Which orbitals need the T2′ condition

Example 1: nitroxyl with its N–H bond stretched to 1.80 Å, in 6-31+G

Nitroxyl (HNO, SMILES N=O), with its N–H bond stretched from 1.06 to 1.80 Å. Its nuclei are fixed at these points, in Å:
N 0.196 0.532 0
O −0.005 −0.652 0
H −1.33 1.487 0
We keep 12 electrons in 26 localized RHF/6-31+G orbitals, and freeze 4 core electrons. Filled in Hartree–Fock: 1 = sp(N), 2 = σ(N–O), 3 = πz(N–O), 4 = σ(N–H), 5 = sp(O), 6 = p(O). Empty: 7 = σ*(N–O), 8 = πz*(N–O), 9 = σ*(N–H). Outer (empty, and beyond the valence shells): 10–17 = s, s′, px, py, pz, px′, py′, pz′ on N; 18–25 = s, s′, px, py, pz, px′, py′, pz′ on O; 26 = s on H.

H is the Hamiltonian in these orbitals, defined by its integrals rounded to doubles, and E₀ is its lowest singlet energy, in this finite basis and not the continuum. Energies are in millihartree, measured from the Hartree–Fock energy, rounded to −129.60877 hartree. Hartree–Fock means the solution that our iterations reach, which need not be the lowest. Bounds are proved, rounding errors included, and other numbers are only computed. The bounds are rounded outwards, and the windows between them come from the printed numbers, as do percentages. A solve can stop short of its optimum, usually by under 0.1 millihartree, so two solves of the same program can differ slightly.

A lower bound L comes from a semidefinite program that writes H − L as a sum of squares, plus terms that vanish at this electron number and spin. The P, Q and G conditions supply the squares O†O in which O is a sum of terms a_p a_q (P), of terms a†_p a†_q (Q), or of terms a†_p a_q and a constant (G). The T2′ condition supplies (C + u)†(C + u) + (C + v)(C + v)†, whose three-body parts cancel. Here C is a sum of cubic terms a†_p a_q a_r, and u and v are sums of single annihilators. We use the doublet part of T2′, in which C has spin ½ and is a sum of terms E_pq a_r, where E_pq = a†_p↑ a_q↑ + a†_p↓ a_q↓. The dual program minimizes the energy over one- and two-electron density matrices that give the vanishing terms a zero mean and no allowed square a negative one. No real state need have these relaxed density matrices. A square's mean is a quadratic form in its coefficients, so each condition says that this form's matrix has no negative eigenvalue. To write it, we normal-order the terms with respect to Hartree–Fock, and count distinct products of spin-orbital operators as orthonormal.

An upper bound comes from a trial state, for which we try two or more choices of orbitals and starting point, suggested by a rough solve with T2′, and keep the most promising. Apart from the bound, we compute the state's second-order perturbation correction, from a random sample of its terms if there are too many to sum.

A selected-CI trial state of about 1 million determinants in natural orbitals gives E₀ ≤ −327.6, and second-order perturbation theory would lower its energy by 0.91. P, Q and G give E₀ ≥ −402.3, so the window between the bounds is 74.7 wide.

The whole T2′ matrix has rows for 26³ = 17576 index triples pqr. It gives E₀ ≥ −331.6, a window of 4.0. To see which orbitals it needs, we now allow only the triples with at least two indices in a set A, and let u and v range over all orbitals. Each round tries adding each group of orbitals to A, and also loosening the rule so that a triple needs one index fewer in A, and keeps the change that gains most per new triple. We stop once we have 94% of the whole matrix's gain or 70% of its triples, or when only one group is left. A group's change in occupation is the sum of |occupation − Hartree–Fock occupation| over its orbitals.
group | orbitals | change in occupation in the trial state | in the relaxed density matrices of P, Q and G
sp(N) | 1 | 0.046 | 0.087
σ(N–O) | 2, 7 | 0.068 | 0.083
πz(N–O) | 3, 8 | 0.206 | 0.419
σ(N–H) | 4, 9 | 0.534 | 0.660
sp(O) | 5 | 0.020 | 0.030
p(O) | 6 | 0.089 | 0.198
outer(N) | 10–17 | 0.031 | 0.059
outer(O) | 18–25 | 0.040 | 0.069
outer(H) | 26 | 0.002 | 0.002

Before trying a change, we find the lowest and the fifth-lowest eigenvalue of the enlarged T2′ matrix at the present relaxed density matrices, in thousandths. A negative eigenvalue is a violation, and any above −0.05 is shown as 0. We also find the excess pair energy: how much lower the relaxed density matrices put the mean of H's double excitations ij → ab, from occupied to empty orbitals, than the trial state does. It counts the excitations whose four indices would contain an allowed triple for the first time. We leave it out where it is negligible for every change, and altogether if the relaxed one-electron density matrix, with either none or all of the triples, is far from the trial state's.

We start with σ(N–H), where the trial state changes the occupations most. That allows 2³ + 3·2²·24 = 296 triples and gives E₀ ≥ −402.3, a window of 74.7.

Round 1, with A = {4, 9}.
change | new triples | lowest eigenvalue | fifth | excess pair energy
sp(N) | 352 | −9.4 | −5.4 | 8.4
σ(N–O) | 824 | −10.9 | −7.3 | 13.7
πz(N–O) | 824 | −26.1 | −14.1 | 5.4
sp(O) | 352 | −4.5 | −2.0 | 6.4
p(O) | 352 | −21.4 | −8.4 | 8.8
outer(N) | 5504 | −7.4 | −3.3 | 8.0
outer(O) | 5504 | −6.4 | −3.1 | 13.0
outer(H) | 352 | −1.6 | 0 | 0.1
looser rule | 3456 | −28.6 | −17.0 | 11.3
Gains (here and below, from the unrounded bounds), largest first: looser rule 13.8, πz(N–O) 4.8, σ(N–O) 3.4, outer(N) 3.0, p(O) 2.4, outer(O) 2.1, sp(N) 1.7, sp(O) 0.34, outer(H) 0.05.
We add p(O), which allows 3³ + 3·3²·23 = 648 triples and gives E₀ ≥ −399.9, a window of 72.3.

Round 2, with A = {4, 6, 9}.
change | new triples | lowest eigenvalue | fifth | excess pair energy
sp(N) | 472 | −10.0 | −5.8 | 8.2
σ(N–O) | 1052 | −8.1 | −6.2 | 12.7
πz(N–O) | 1052 | −16.1 | −10.7 | 4.5
sp(O) | 472 | −4.7 | −2.5 | 8.0
outer(N) | 6128 | −7.1 | −4.2 | 8.1
outer(O) | 6128 | −6.9 | −5.2 | 12.2
outer(H) | 472 | −0.4 | −0.3 | 0.2
looser rule | 4761 | −28.0 | −11.8 | 9.1
Gains, largest first: looser rule 21.4, πz(N–O) 7.7, outer(O) 7.5, outer(N) 6.2, σ(N–O) 5.4, sp(N) 4.0, sp(O) 1.4, outer(H) 0.15.
We add sp(N), which allows 4³ + 3·4²·22 = 1120 triples and gives E₀ ≥ −395.9, a window of 68.3.

Round 3, with A = {1, 4, 6, 9}.
change | new triples | lowest eigenvalue | fifth | excess pair energy
σ(N–O) | 1256 | −7.1 | −5.7 | 12.6
πz(N–O) | 1256 | −18.2 | −9.5 | 6.4
sp(O) | 580 | −4.5 | −3.3 | 8.4
outer(N) | 6656 | −6.8 | −4.7 | 6.8
outer(O) | 6656 | −7.5 | −5.3 | 12.4
outer(H) | 580 | −0.5 | −0.4 | 0.1
looser rule | 5808 | −25.9 | −10.9 | 11.6
Gains, largest first: looser rule 28.8, πz(N–O) 13.1, outer(O) 10.7, outer(N) 9.7, σ(N–O) 9.6, sp(O) 2.8, outer(H) 0.31.
We add πz(N–O), which allows 6³ + 3·6²·20 = 2376 triples and gives E₀ ≥ −382.8, a window of 55.2.

Round 4, with A = {1, 3, 4, 6, 8, 9}.
change | new triples | lowest eigenvalue | fifth | excess pair energy
σ(N–O) | 1592 | −9.3 | −6.7 | 14.6
sp(O) | 760 | −5.0 | −3.4 | 10.5
outer(N) | 7424 | −7.6 | −4.6 | 5.8
outer(O) | 7424 | −10.4 | −5.7 | 12.6
outer(H) | 760 | −0.5 | −0.2 | 0.1
looser rule | 7200 | −14.7 | −9.4 | 14.1
Gains, largest first: looser rule 35.1, σ(N–O) 22.2, outer(O) 19.5, outer(N) 14.4, sp(O) 8.4, outer(H) 0.50.
We add σ(N–O), which allows 8³ + 3·8²·18 = 3968 triples and gives E₀ ≥ −360.6, a window of 33.0.

Round 5, with A = {1–4, 6–9}.
change | new triples | lowest eigenvalue | fifth | excess pair energy
sp(O) | 892 | −4.7 | −3.2 | 9.2
outer(N) | 7808 | −5.4 | −2.5 | 1.8
outer(O) | 7808 | −8.4 | −3.9 | 8.0
outer(H) | 892 | −0.5 | −0.2 | 0.0
looser rule | 7776 | −8.6 | −4.8 | 7.2
Gains, largest first: looser rule 24.5, outer(O) 20.0, sp(O) 13.8, outer(N) 13.0, outer(H) 0.49.
We add sp(O), which allows 9³ + 3·9²·17 = 4860 triples and gives E₀ ≥ −346.8, a window of 19.2.

Round 6, with A = {1–9}.
change | new triples | lowest eigenvalue | fifth
outer(N) | 7856 | −4.8 | −2.0
outer(O) | 7856 | −4.4 | −1.9
outer(H) | 940 | −0.5 | −0.1
looser rule | 7803 | −5.6 | −2.7
Gains, largest first: looser rule 14.8, outer(O) 12.4, outer(N) 11.0, outer(H) 0.44.
We loosen the rule to at least one index in A, which allows 26³ − 17³ = 12663 triples and gives E₀ ≥ −332.0, a window of 4.4.

So 72% of the triples gain 70.3 of the possible 70.7, or 99%.

Example 2: nitroxyl with its N–O bond stretched to 1.55 Å, in 6-311G

The definitions and methods carry over from above, with every symbol now referring to this example.

Nitroxyl (HNO, SMILES N=O), with its N–O bond stretched from 1.20 to 1.55 Å. Its nuclei are fixed at these points, in Å:
N 0.186 0.729 0
O −0.073 −0.799 0
H −0.714 1.292 0
We keep 12 electrons in 27 localized RHF/6-311G orbitals, and freeze 4 core electrons. Filled in Hartree–Fock: 1 = sp(N), 2 = σ(N–O), 3 = πz(N–O), 4 = σ(N–H), 5 = s(O), 6 = p(O). Empty: 7 = σ*(N–O), 8 = πz*(N–O), 9 = σ*(N–H). Outer (empty, and beyond the valence shells): 10–17 = s, s′, px, py, pz, px′, py′, pz′ on N; 18–25 = s, s′, px, py, pz, px′, py′, pz′ on O; 26–27 = s, s′ on H.

Energies are in millihartree, measured from the Hartree–Fock energy, rounded to −129.64644 hartree.

A selected-CI trial state of about 1 million determinants in natural orbitals gives E₀ ≤ −344.6, and second-order perturbation theory would lower its energy by 1.0. P, Q and G give E₀ ≥ −418.5, so the window between the bounds is 73.9 wide.

The whole T2′ matrix has rows for 27³ = 19683 index triples pqr. It gives E₀ ≥ −349.4, a window of 4.8. To see which orbitals it needs, we now allow only the triples with at least two indices in a set A, and let u and v range over all orbitals.
group | orbitals | change in occupation in the trial state | in the relaxed density matrices of P, Q and G
sp(N) | 1 | 0.044 | 0.123
σ(N–O) | 2, 7 | 0.228 | 0.276
πz(N–O) | 3, 8 | 0.597 | 0.737
σ(N–H) | 4, 9 | 0.069 | 0.113
s(O) | 5 | 0.020 | 0.029
p(O) | 6 | 0.025 | 0.168
outer s(N) | 10, 11 | 0.009 | 0.013
outer p(N) | 12–17 | 0.022 | 0.035
outer s(O) | 18, 19 | 0.010 | 0.015
outer p(O) | 20–25 | 0.034 | 0.048
outer(H) | 26, 27 | 0.003 | 0.006

Round 1, with A empty.
change | new triples | lowest eigenvalue | fifth | excess pair energy
sp(N) | 79 | 0 | 0 | 6.3
σ(N–O) | 308 | −4.7 | −1.3 | 14.6
πz(N–O) | 308 | −15.8 | −3.1 | 4.9
σ(N–H) | 308 | −5.0 | −2.1 | 8.8
s(O) | 79 | 0 | 0 | 4.6
p(O) | 79 | 0 | 0 | 1.6
outer s(N) | 308 | 0 | 0 | 0.3
outer p(N) | 2484 | −0.1 | 0 | 3.3
outer s(O) | 308 | 0 | 0 | 0.3
outer p(O) | 2484 | −0.1 | −0.1 | 7.0
outer(H) | 308 | 0 | 0 | 0.4
Gains (here and below, from the unrounded bounds), largest first: πz(N–O) 0.57, σ(N–H) 0.46, σ(N–O) 0.18, outer p(O) 0.01, sp(N) 0.00, s(O) 0.00, p(O) 0.00, outer s(N) 0.00, outer p(N) 0.00, outer s(O) 0.00, outer(H) 0.00.
We add πz(N–O), which allows 2³ + 3·2²·25 = 308 triples and gives E₀ ≥ −417.9, a window of 73.3.

Round 2, with A = {3, 8}.
change | new triples | lowest eigenvalue | fifth | excess pair energy
sp(N) | 367 | −7.5 | −1.6 | 6.7
σ(N–O) | 860 | −13.0 | −8.9 | 14.1
σ(N–H) | 860 | −9.9 | −7.2 | 9.1
s(O) | 367 | −3.8 | −1.6 | 7.6
p(O) | 367 | −5.9 | −0.8 | 3.1
outer s(N) | 860 | −2.0 | −0.1 | 1.1
outer p(N) | 3852 | −6.1 | −3.2 | 5.9
outer s(O) | 860 | −2.6 | −0.5 | 3.0
outer p(O) | 3852 | −5.7 | −3.5 | 10.3
outer(H) | 860 | −0.4 | −0.1 | 0.4
looser rule | 3750 | −29.6 | −13.3 | 10.5
Gains, largest first: looser rule 18.1, σ(N–H) 3.9, σ(N–O) 3.7, outer p(O) 3.7, outer p(N) 2.3, sp(N) 1.2, s(O) 0.78, p(O) 0.40, outer s(O) 0.26, outer s(N) 0.14, outer(H) 0.04.
We loosen the rule to at least one index in A, which allows 27³ − 25³ = 4058 triples and gives E₀ ≥ −399.8, a window of 55.2.

Round 3, with A = {3, 8}.
change | new triples | lowest eigenvalue | fifth | excess pair energy
sp(N) | 1801 | −13.1 | −4.7 | 6.8
σ(N–O) | 3458 | −17.2 | −8.9 | 18.1
σ(N–H) | 3458 | −15.3 | −8.8 | 10.9
s(O) | 1801 | −8.5 | −4.5 | 9.6
p(O) | 1801 | −7.4 | −3.9 | 6.7
outer s(N) | 3458 | −2.4 | −1.0 | 2.8
outer p(N) | 8766 | −5.2 | −3.0 | 8.3
outer s(O) | 3458 | −3.7 | −1.7 | 5.1
outer p(O) | 8766 | −6.6 | −3.9 | 9.6
outer(H) | 3458 | −1.3 | −0.8 | 0.9
Gains, largest first: σ(N–O) 20.4, σ(N–H) 13.1, outer p(O) 12.2, sp(N) 9.1, outer p(N) 9.0, s(O) 8.7, p(O) 6.2, outer s(O) 3.8, outer s(N) 2.2, outer(H) 1.6.
We add σ(N–O), which allows 27³ − 23³ = 7516 triples and gives E₀ ≥ −379.4, a window of 34.8.

Round 4, with A = {2, 3, 7, 8}.
change | new triples | lowest eigenvalue | fifth | excess pair energy
sp(N) | 1519 | −8.0 | −3.0 | 3.5
σ(N–H) | 2906 | −11.2 | −5.2 | 5.4
s(O) | 1519 | −6.0 | −2.5 | 5.6
p(O) | 1519 | −6.0 | −2.9 | 4.2
outer s(N) | 2906 | −2.0 | −1.0 | 1.6
outer p(N) | 7254 | −4.2 | −2.0 | 4.5
outer s(O) | 2906 | −2.7 | −1.5 | 3.2
outer p(O) | 7254 | −5.6 | −2.8 | 6.6
outer(H) | 2906 | −1.4 | −0.8 | 0.5
Gains, largest first: σ(N–H) 12.0, outer p(O) 11.2, sp(N) 9.2, p(O) 8.7, outer p(N) 8.2, s(O) 7.9, outer s(O) 4.8, outer s(N) 3.3, outer(H) 2.4.
We add sp(N), which allows 27³ − 22³ = 9035 triples and gives E₀ ≥ −370.2, a window of 25.6.

Round 5, with A = {1–3, 7, 8}.
change | new triples | lowest eigenvalue | fifth | excess pair energy
σ(N–H) | 2648 | −7.9 | −3.0 | 3.8
s(O) | 1387 | −4.8 | −2.1 | 5.3
p(O) | 1387 | −3.7 | −2.1 | 4.0
outer s(N) | 2648 | −1.1 | −0.6 | 0.5
outer p(N) | 6552 | −1.7 | −1.1 | 1.8
outer s(O) | 2648 | −2.3 | −1.4 | 2.8
outer p(O) | 6552 | −4.7 | −2.5 | 6.1
outer(H) | 2648 | −1.1 | −0.6 | 0.4
Gains, largest first: outer p(O) 9.9, σ(N–H) 8.5, p(O) 7.8, s(O) 7.0, outer p(N) 4.5, outer s(O) 4.3, outer(H) 2.0, outer s(N) 1.7.
We add p(O), which allows 27³ − 21³ = 10422 triples and gives E₀ ≥ −362.4, a window of 17.8.

Round 6, with A = {1–3, 6–8}.
change | new triples | lowest eigenvalue | fifth | excess pair energy
σ(N–H) | 2402 | −6.3 | −2.1 | 3.1
s(O) | 1261 | −3.5 | −1.5 | 3.4
outer s(N) | 2402 | −0.9 | −0.4 | 0.3
outer p(N) | 5886 | −1.5 | −0.8 | 1.3
outer s(O) | 2402 | −1.5 | −0.9 | 0.9
outer p(O) | 5886 | −2.5 | −1.6 | 2.5
outer(H) | 2402 | −0.9 | −0.5 | 0.3
Gains, largest first: σ(N–H) 7.2, s(O) 6.2, outer p(O) 5.5, outer p(N) 3.6, outer s(O) 2.9, outer(H) 1.7, outer s(N) 1.4.
We add s(O), which allows 27³ − 20³ = 11683 triples and gives E₀ ≥ −356.2, a window of 11.6.

Round 7, with A = {1–3, 5–8}.
change | new triples | lowest eigenvalue | fifth | excess pair energy
σ(N–H) | 2168 | −5.3 | −1.9 | 2.8
outer s(N) | 2168 | −0.9 | −0.3 | 0.3
outer p(N) | 5256 | −1.3 | −0.8 | 1.1
outer s(O) | 2168 | −0.3 | −0.1 | 0.0
outer p(O) | 5256 | −0.8 | −0.2 | 0.1
outer(H) | 2168 | −0.8 | −0.4 | 0.3
Gains, largest first: σ(N–H) 6.1, outer p(N) 2.9, outer(H) 1.5, outer p(O) 1.3, outer s(N) 1.2, outer s(O) 0.28.
We add σ(N–H), which allows 27³ − 18³ = 13851 triples and gives E₀ ≥ −350.1, a window of 5.5.

So 70% of the triples gain 68.4 of the possible 69.1, or 99%.

Example 3: hydroxylamine with its N–O–H5 angle at 180°, in 6-31+G

The definitions and methods carry over from above, with every symbol now referring to this example.

Hydroxylamine (H₃NO, SMILES NO), with its N–O–H5 angle set to 180°. Its nuclei are fixed at these points, in Å:
N −0.584 −0.457 0
O 0.469 0.514 0
H3 −0.421 −1.039 0.821
H4 −0.421 −1.039 −0.821
H5 1.179 1.169 0
We keep 14 electrons in 30 localized RHF/6-31+G orbitals, and freeze 4 core electrons. Filled in Hartree–Fock: 1 = sp(N), 2 = σ(N–O), 3 = σ(N–H3), 4 = σ(N–H4), 5 = pz(O), 6 = p(O), 7 = σ(O–H5). Empty: 8 = σ*(N–O), 9 = σ*(N–H3), 10 = σ*(N–H4), 11 = σ*(O–H5). Outer (empty, and beyond the valence shells): 12–19 = s, s′, px, py, pz, px′, py′, pz′ on N; 20–27 = s, s′, px, py, pz, px′, py′, pz′ on O; 28 = s on H3; 29 = s on H4; 30 = s on H5.

Energies are in millihartree, measured from the Hartree–Fock energy, rounded to −130.85915 hartree.

A selected-CI trial state of about 1.9 million determinants in localized orbitals gives E₀ ≤ −256.4, and second-order perturbation theory would lower its energy by 1.7. P, Q and G give E₀ ≥ −318.8, so the window between the bounds is 62.4 wide.

The whole T2′ matrix has rows for 30³ = 27000 index triples pqr. It gives E₀ ≥ −259.7, a window of 3.3. To see which orbitals it needs, we now allow only the triples with all three indices in a set A, and let u and v range over all orbitals.
group | orbitals | change in occupation in the trial state | in the relaxed density matrices of P, Q and G
sp(N) | 1 | 0.031 | 0.068
σ(N–O) | 2, 8 | 0.093 | 0.133
σ(N–H3) | 3, 9 | 0.054 | 0.075
σ(N–H4) | 4, 10 | 0.054 | 0.075
pz(O) | 5 | 0.027 | 0.049
p(O) | 6 | 0.028 | 0.060
σ(O–H5) | 7, 11 | 0.038 | 0.060
outer s(N) | 12, 13 | 0.005 | 0.008
outer p(N) | 14–19 | 0.025 | 0.040
outer s(O) | 20, 21 | 0.005 | 0.011
outer p(O) | 22–27 | 0.050 | 0.065
outer(H) | 28–30 | 0.005 | 0.010

We start with σ(N–O) and σ(N–H3), where the trial state changes the occupations most. That allows 4³ = 64 triples and gives E₀ ≥ −318.8, a window of 62.4.

Round 1, with A = {2, 3, 8, 9}.
change | new triples | lowest eigenvalue | fifth | excess pair energy
sp(N) | 61 | −1.8 | −0.6 | 6.6
σ(N–H4) | 152 | −4.7 | −3.3 | 11.8
pz(O) | 61 | −0.8 | 0 | 2.2
p(O) | 61 | −0.5 | 0 | 1.8
σ(O–H5) | 152 | −2.6 | −1.4 | 4.9
outer s(N) | 152 | −0.4 | 0 | 0.7
outer p(N) | 936 | −1.6 | −0.4 | 4.5
outer s(O) | 152 | −0.4 | 0 | 1.3
outer p(O) | 936 | −0.7 | −0.1 | 3.5
outer(H) | 279 | −0.5 | 0 | 1.9
looser rule | 1248 | −7.9 | −5.6 | 18.4
Gains (here and below, from the unrounded bounds), largest first: looser rule 3.2, σ(N–H4) 0.77, σ(O–H5) 0.35, outer p(N) 0.18, sp(N) 0.08, pz(O) 0.03, p(O) 0.02, outer p(O) 0.02, outer(H) 0.02, outer s(O) 0.01, outer s(N) 0.00.
We add σ(N–H4), which allows 6³ = 216 triples and gives E₀ ≥ −318.0, a window of 61.6.

Round 2, with A = {2–4, 8–10}.
change | new triples | lowest eigenvalue | fifth | excess pair energy
sp(N) | 127 | −7.2 | −5.2 | 4.7
pz(O) | 127 | −1.6 | −1.3 | 2.3
p(O) | 127 | −1.2 | −0.7 | 2.0
σ(O–H5) | 296 | −3.4 | −2.1 | 5.1
outer s(N) | 296 | −0.9 | −0.4 | 1.2
outer p(N) | 1512 | −4.0 | −2.0 | 5.4
outer s(O) | 296 | −0.6 | −0.2 | 1.6
outer p(O) | 1512 | −1.4 | −0.8 | 3.9
outer(H) | 513 | −1.3 | −0.6 | 2.9
looser rule | 2592 | −13.7 | −8.3 | 16.6
Gains, largest first: looser rule 11.8, sp(N) 3.2, outer p(N) 2.6, σ(O–H5) 1.0, outer(H) 0.64, outer p(O) 0.44, outer s(N) 0.35, pz(O) 0.31, p(O) 0.22, outer s(O) 0.15.
We add sp(N), which allows 7³ = 343 triples and gives E₀ ≥ −314.8, a window of 58.4.

Round 3, with A = {1–4, 8–10}.
change | new triples | lowest eigenvalue | fifth | excess pair energy
pz(O) | 169 | −2.4 | −1.2 | 2.5
p(O) | 169 | −2.1 | −1.1 | 2.2
σ(O–H5) | 386 | −5.1 | −3.5 | 5.1
outer s(N) | 386 | −1.5 | −0.8 | 3.3
outer p(N) | 1854 | −5.2 | −3.1 | 7.8
outer s(O) | 386 | −0.9 | −0.6 | 1.8
outer p(O) | 1854 | −2.6 | −1.7 | 3.9
outer(H) | 657 | −1.5 | −0.7 | 3.1
looser rule | 3381 | −12.1 | −7.7 | 16.9
Gains, largest first: looser rule 17.4, outer p(N) 5.4, σ(O–H5) 2.1, outer p(O) 1.4, outer(H) 1.4, outer s(N) 1.2, pz(O) 0.72, p(O) 0.54, outer s(O) 0.46.
We add σ(O–H5), which allows 9³ = 729 triples and gives E₀ ≥ −312.8, a window of 56.4.

Round 4, with A = {1–4, 7–11}.
change | new triples | lowest eigenvalue | fifth | excess pair energy
pz(O) | 271 | −3.5 | −1.7 | 5.9
p(O) | 271 | −3.3 | −2.2 | 5.5
outer s(N) | 602 | −1.6 | −0.9 | 3.3
outer p(N) | 2646 | −5.4 | −3.8 | 8.2
outer s(O) | 602 | −2.5 | −1.6 | 1.5
outer p(O) | 2646 | −4.2 | −2.5 | 11.3
outer(H) | 999 | −1.7 | −1.1 | 2.9
looser rule | 5103 | −11.9 | −8.7 | 22.4
Gains, largest first: looser rule 23.7, outer p(N) 7.4, outer p(O) 3.3, outer(H) 2.2, outer s(N) 1.6, outer s(O) 1.6, pz(O) 1.3, p(O) 1.2.
We add pz(O), which allows 10³ = 1000 triples and gives E₀ ≥ −311.5, a window of 55.1.

Round 5, with A = {1–5, 7–11}.
change | new triples | lowest eigenvalue | fifth | excess pair energy
p(O) | 331 | −4.7 | −2.7 | 5.7
outer s(N) | 728 | −1.6 | −0.9 | 3.5
outer p(N) | 3096 | −5.7 | −4.2 | 8.5
outer s(O) | 728 | −2.6 | −1.6 | 3.6
outer p(O) | 3096 | −5.6 | −4.1 | 10.9
outer(H) | 1197 | −1.7 | −1.2 | 3.3
looser rule | 6000 | −12.6 | −8.6 | 21.5
Gains, largest first: looser rule 27.8, outer p(N) 8.6, outer p(O) 5.7, outer(H) 2.7, p(O) 2.2, outer s(O) 2.0, outer s(N) 1.8.
We add p(O), which allows 11³ = 1331 triples and gives E₀ ≥ −309.4, a window of 53.0.

Round 6, with A = {1–11}.
change | new triples | lowest eigenvalue | fifth | excess pair energy
outer s(N) | 866 | −1.5 | −1.0 | 3.9
outer p(N) | 3582 | −6.0 | −4.7 | 9.0
outer s(O) | 866 | −2.9 | −1.6 | 5.9
outer p(O) | 3582 | −7.1 | −5.2 | 10.6
outer(H) | 1413 | −1.7 | −1.4 | 3.7
looser rule | 6897 | −14.2 | −8.5 | 21.4
Gains, largest first: looser rule 39.1, outer p(O) 10.4, outer p(N) 10.2, outer(H) 3.2, outer s(O) 2.7, outer s(N) 2.2.
We loosen the rule to at least two indices in A, which allows 11³ + 3·11²·19 = 8228 triples and gives E₀ ≥ −270.3, a window of 13.9.

Round 7, with A = {1–11}.
change | new triples | lowest eigenvalue | fifth
outer s(N) | 2588 | −1.1 | −0.5
outer p(N) | 7956 | −2.3 | −1.1
outer s(O) | 2588 | −1.2 | −0.6
outer p(O) | 7956 | −2.0 | −1.3
outer(H) | 3924 | −1.0 | −0.4
looser rule | 11913 | −3.5 | −1.9
Gains, largest first: looser rule 10.2, outer p(O) 5.6, outer p(N) 4.9, outer s(O) 2.6, outer(H) 2.5, outer s(N) 2.1.
We add outer s(O), which allows 13³ + 3·13²·17 = 10816 triples and gives E₀ ≥ −267.7, a window of 11.3.

Round 8, with A = {1–11, 20, 21}.
change | new triples | lowest eigenvalue | fifth
outer s(N) | 2684 | −0.9 | −0.4
outer p(N) | 7956 | −2.0 | −0.9
outer p(O) | 7956 | −1.8 | −1.0
outer(H) | 4032 | −0.9 | −0.4
looser rule | 11271 | −2.8 | −1.5
Gains, largest first: looser rule 7.7, outer p(N) 4.2, outer p(O) 4.2, outer(H) 2.2, outer s(N) 1.7.
We loosen the rule to at least one index in A, which allows 30³ − 17³ = 22087 triples and gives E₀ ≥ −260.0, a window of 3.6.

So 82% of the triples gain 58.8 of the possible 59.1, or 99%.

Example 4: nitrosamine with its H4–N1–N2–O dihedral at 150°, in 6-31G

The definitions and methods carry over from above, with every symbol now referring to this example.

Nitrosamine (H₂N₂O, SMILES NN=O, with its heavy atoms numbered from the left), turned about its N1–N2 bond so that the dihedral H4–N1–N2–O is 150° (from 0°). Its nuclei are fixed at these points, in Å:
N1 0.268 0.347 −0.923
N2 0.369 −0.261 0.229
O −0.611 −0.221 0.95
H4 1.074 0.766 −1.393
H5 −0.643 0.396 −1.349
We keep 18 electrons in 28 localized RHF/6-31G orbitals, and freeze 6 core electrons. Filled in Hartree–Fock: 1 = p(N1), 2 = σ(N1–N2), 3 = σ(N1–H4), 4 = σ(N1–H5), 5 = sp(N2), 6 = σ(N2–O), 7 = π(N2–O), 8 = s(O), 9 = p(O). Empty: 10 = σ*(N1–N2), 11 = σ*(N1–H4), 12 = σ*(N1–H5), 13 = σ*(N2–O), 14 = π*(N2–O). Outer (empty, and beyond the valence shells): 15–18 = s, px, py, pz on N1; 19–22 = s, px, py, pz on N2; 23–26 = s, px, py, pz on O; 27 = s on H4; 28 = s on H5.

Energies are in millihartree, measured from the Hartree–Fock energy, rounded to −184.71819 hartree.

A selected-CI trial state of about 1 million determinants in localized orbitals gives E₀ ≤ −366.8, and second-order perturbation theory would lower its energy by 8.7. P, Q and G give E₀ ≥ −484.4, so the window between the bounds is 117.6 wide.

The whole T2′ matrix has rows for 28³ = 21952 index triples pqr. It gives E₀ ≥ −378.4, a window of 11.6. To see which orbitals it needs, we now allow only the triples with at least two indices in a set A, and let u and v range over all orbitals.
group | orbitals | change in occupation in the trial state | in the relaxed density matrices of P, Q and G
p(N1) | 1 | 0.045 | 0.093
σ(N1–N2) | 2, 10 | 0.066 | 0.094
N1–H bonds | 3, 4, 11, 12 | 0.097 | 0.157
sp(N2) | 5 | 0.031 | 0.077
σ(N2–O) | 6, 13 | 0.065 | 0.085
π(N2–O) | 7, 14 | 0.195 | 0.293
filled(O) | 8, 9 | 0.043 | 0.102
outer s | 15, 19, 23, 27, 28 | 0.021 | 0.041
outer p | 16–18, 20–22, 24–26 | 0.065 | 0.107

We start with π(N2–O), where the trial state changes the occupations most. That allows 2³ + 3·2²·26 = 320 triples and gives E₀ ≥ −484.3, a window of 117.5.

Round 1, with A = {7, 14}.
change | new triples | lowest eigenvalue | fifth | excess pair energy
p(N1) | 382 | −6.5 | −4.4 | 13.3
σ(N1–N2) | 896 | −6.3 | −5.1 | 21.0
N1–H bonds | 2272 | −12.9 | −9.7 | 31.9
sp(N2) | 382 | −4.5 | −1.5 | 9.4
σ(N2–O) | 896 | −5.7 | −4.4 | 18.4
filled(O) | 896 | −4.7 | −2.8 | 17.6
outer s | 3110 | −3.2 | −1.3 | 8.6
outer p | 7182 | −8.4 | −5.4 | 23.4
looser rule | 4056 | −25.6 | −12.4 | 22.3
Gains (here and below, from the unrounded bounds), largest first: looser rule 17.8, N1–H bonds 8.8, outer p 7.7, σ(N2–O) 3.0, σ(N1–N2) 2.8, filled(O) 2.8, p(N1) 1.2, outer s 0.77, sp(N2) 0.70.
We loosen the rule to at least one index in A, which allows 28³ − 26³ = 4376 triples and gives E₀ ≥ −466.5, a window of 99.7.

Round 2, with A = {7, 14}.
change | new triples | lowest eigenvalue | fifth | excess pair energy
p(N1) | 1951 | −13.5 | −6.1 | 12.4
σ(N1–N2) | 3752 | −18.6 | −10.3 | 30.5
N1–H bonds | 6928 | −21.9 | −15.0 | 32.1
sp(N2) | 1951 | −12.6 | −5.7 | 12.4
σ(N2–O) | 3752 | −14.3 | −7.4 | 24.0
filled(O) | 3752 | −11.3 | −6.8 | 18.6
outer s | 8315 | −6.1 | −4.7 | 18.1
outer p | 12663 | −11.8 | −8.0 | 36.4
Gains, largest first: N1–H bonds 31.1, outer p 30.1, σ(N1–N2) 25.9, σ(N2–O) 22.0, filled(O) 19.0, p(N1) 14.2, outer s 14.0, sp(N2) 11.9.
We add p(N1), which allows 28³ − 25³ = 6327 triples and gives E₀ ≥ −452.4, a window of 85.6.

Round 3, with A = {1, 7, 14}.
change | new triples | lowest eigenvalue | fifth | excess pair energy
σ(N1–N2) | 3458 | −14.0 | −7.8 | 26.1
N1–H bonds | 6364 | −16.8 | −11.0 | 24.7
sp(N2) | 1801 | −10.2 | −4.3 | 11.3
σ(N2–O) | 3458 | −12.1 | −6.3 | 21.9
filled(O) | 3458 | −9.5 | −5.9 | 17.6
outer s | 7625 | −4.5 | −3.4 | 14.2
outer p | 11529 | −7.4 | −5.8 | 26.2
Gains, largest first: N1–H bonds 27.7, outer p 27.6, σ(N1–N2) 22.6, σ(N2–O) 20.1, filled(O) 17.8, outer s 12.3, sp(N2) 10.8.
We add σ(N1–N2), which allows 28³ − 23³ = 9785 triples and gives E₀ ≥ −429.7, a window of 62.9.

Round 4, with A = {1, 2, 7, 10, 14}.
change | new triples | lowest eigenvalue | fifth | excess pair energy
N1–H bonds | 5308 | −12.8 | −6.6 | 13.3
sp(N2) | 1519 | −7.8 | −2.9 | 6.4
σ(N2–O) | 2906 | −11.6 | −4.8 | 14.3
filled(O) | 2906 | −8.2 | −4.9 | 13.6
outer s | 6335 | −3.9 | −2.7 | 10.3
outer p | 9423 | −6.4 | −4.3 | 18.5
Gains, largest first: outer p 23.0, N1–H bonds 21.8, σ(N2–O) 18.2, filled(O) 17.7, outer s 12.5, sp(N2) 10.0.
We add sp(N2), which allows 28³ − 22³ = 11304 triples and gives E₀ ≥ −419.8, a window of 53.0.

Round 5, with A = {1, 2, 5, 7, 10, 14}.
change | new triples | lowest eigenvalue | fifth | excess pair energy
N1–H bonds | 4816 | −11.4 | −5.8 | 11.6
σ(N2–O) | 2648 | −8.8 | −3.6 | 11.2
filled(O) | 2648 | −7.1 | −4.3 | 12.5
outer s | 5735 | −3.0 | −2.1 | 7.9
outer p | 8451 | −5.2 | −3.5 | 14.1
Gains, largest first: N1–H bonds 19.8, outer p 18.3, filled(O) 16.6, σ(N2–O) 15.3, outer s 10.3.
We add filled(O), which allows 28³ − 20³ = 13952 triples and gives E₀ ≥ −403.2, a window of 36.4.

Round 6, with A = {1, 2, 5, 7–10, 14}.
change | new triples | lowest eigenvalue | fifth | excess pair energy
N1–H bonds | 3904 | −8.9 | −4.9 | 9.6
σ(N2–O) | 2168 | −5.7 | −1.9 | 5.4
outer s | 4625 | −1.7 | −1.3 | 3.1
outer p | 6669 | −2.4 | −2.0 | 4.6
Gains, largest first: N1–H bonds 17.0, σ(N2–O) 9.7, outer p 9.5, outer s 6.3.
We add σ(N2–O), which allows 28³ − 18³ = 16120 triples and gives E₀ ≥ −393.5, a window of 26.7.

So 73% of the triples gain 90.9 of the possible 106.0, or 86%.